Delsarte–Yudin bounds for 10 pure states on ℂP² with the Gaussian core exp(−6r²)

N = 10 pure states of a system with 3 levels act as classical particles. Unit vectors x and y have the distance r = √(1 − |⟨x,y⟩|²). The energy E sums exp(−6r²) over all 45 pairs, and E₀ is its minimum.

Bounds are rounded outwards (lower ones down, upper ones up). Gaps come from the printed bounds.

With t = |⟨x,y⟩|², a pair has f(t) = exp(6t − 6). The zonal polynomials of ℂP² are P₁ = (3t − 1)/2, P₂ = (10t² − 8t + 1)/3, P₃ = (35t³ − 45t² + 15t − 1)/4, P₄ = (126t⁴ − 224t³ + 126t² − 24t + 1)/5, … By the addition theorem, each structure factor S_k = 1 + (1/5) Σ_pairs P_k(t) is a sum of squares. For h = Σ c_k P_k,
E = 50 c₀ − 5 h(1) + Σ_pairs (f − h) + 5 Σ_(k≥1) c_k S_k,
so E₀ ≥ 50 c₀ − 5 h(1) if h ≤ f and c₁, c₂, … ≥ 0.

Where should h touch f? The uniform moments are ⟨t^j⟩ = 1/3, 1/6, 1/10, … If S₁ to S_m vanished, a particle's 9 partners would have Σ t^j = 10⟨t^j⟩ − 1 = 7/3, 2/3, 0, … up to j = m. Rule m, the Gauss or Radau quadrature for these sums, puts w partners at each root t of a polynomial. As f's derivatives are nonnegative, its Hermite interpolant there is an h ≤ f. Each has c_k ≥ 0, and proves E₀ ≥ 5 Σ w f. The last column is the rule's own 1 + Σ w P_(m+1)(t), which no real configuration can make negative. All entries are calculated from the unrounded t and w.
m | polynomial | t (w) | f(t) | lower bound | S_(m+1)
1 | 27t − 7 | 7/27 (9) | 0.01174 | 0.5284 | −0.21
2 | t(7t − 2) | 0 (0.83), 2/7 (8.17) | 0.002479, 0.01376 | 0.5723 | 1.7
At m = 3, 5t² + 14t − 4 has a root outside (0, 1). Rule 2 has S₄ = 1.2, S₅ = 0.34, S₆ = 1.4, S₇ = 1.0, S₈ = 0.79, and nothing negative up to k = 14, so by duality those degrees add nothing.

For an explicit h of degree 2, round the nodes to 0, 0.3, 0.3 (doubled where h is tangent). Calculated unrounded and shown to 5 decimals, f's divided differences are
order 0: 0.00248, 0.015, 0.015
order 1: 0.04172, 0.08997
order 2: 0.16084
h = 0.00248 + 0.04172t + 0.16084t(t − 0.3)
= 0.00248 − 0.00653t + 0.16084t²
= 0.02711 + 0.08143 P₁ + 0.04825 P₂.
Here f − h = t(t − 0.3)² f⁽³⁾(ξ)/6 ≥ 0, h(1) = 0.15679 and E₀ ≥ 0.571.

The best of 1000 numerical descents has, numerically, 2 kinds of site (7 + 3). Its pairs lie at t = 0 (×3), 2/9 (×21), 1/3 (×21), where f = 0.002479, 0.009404, 0.01832. Its verified energy gives 0.5723 ≤ E₀ ≤ 0.5896. Relative to the upper bound, the gap is 10% at degree 1 and 2.9% at 2.

Of the remaining gap of 0.0173, Σ (f − h) supplies 67.5% (all shares are uncertified, and from unrounded values). Here the trial's pairs are assigned to the relaxed optimum's nearest shell in t:
r | partners, relaxed | partners, trial | share of gap
0.845 | 8.17 | 8.4 | 67.5%
1.000 | 0.83 | 0.6 | under 0.1%
The S_k supply 32.5%. Forbidding P_k at degree 2 adds the last column to the relative gap. A 0 means zero within the solvers' tolerance.
k | c_k | relaxed S_k | trial S_k | share of gap | loss
1 | 0.0780 | 0 | 0 | 0% | 78%
2 | 0.0452 | 0 | 0.025 | 32.5% | 7.4%

No slack term can exceed the gap, so a ground state has every r ≥ 0.68 (by interval bounds on the last f − h; the trial's least is 0.816) and S₁ ≤ 0.0173/(5c₁) ≤ 0.045.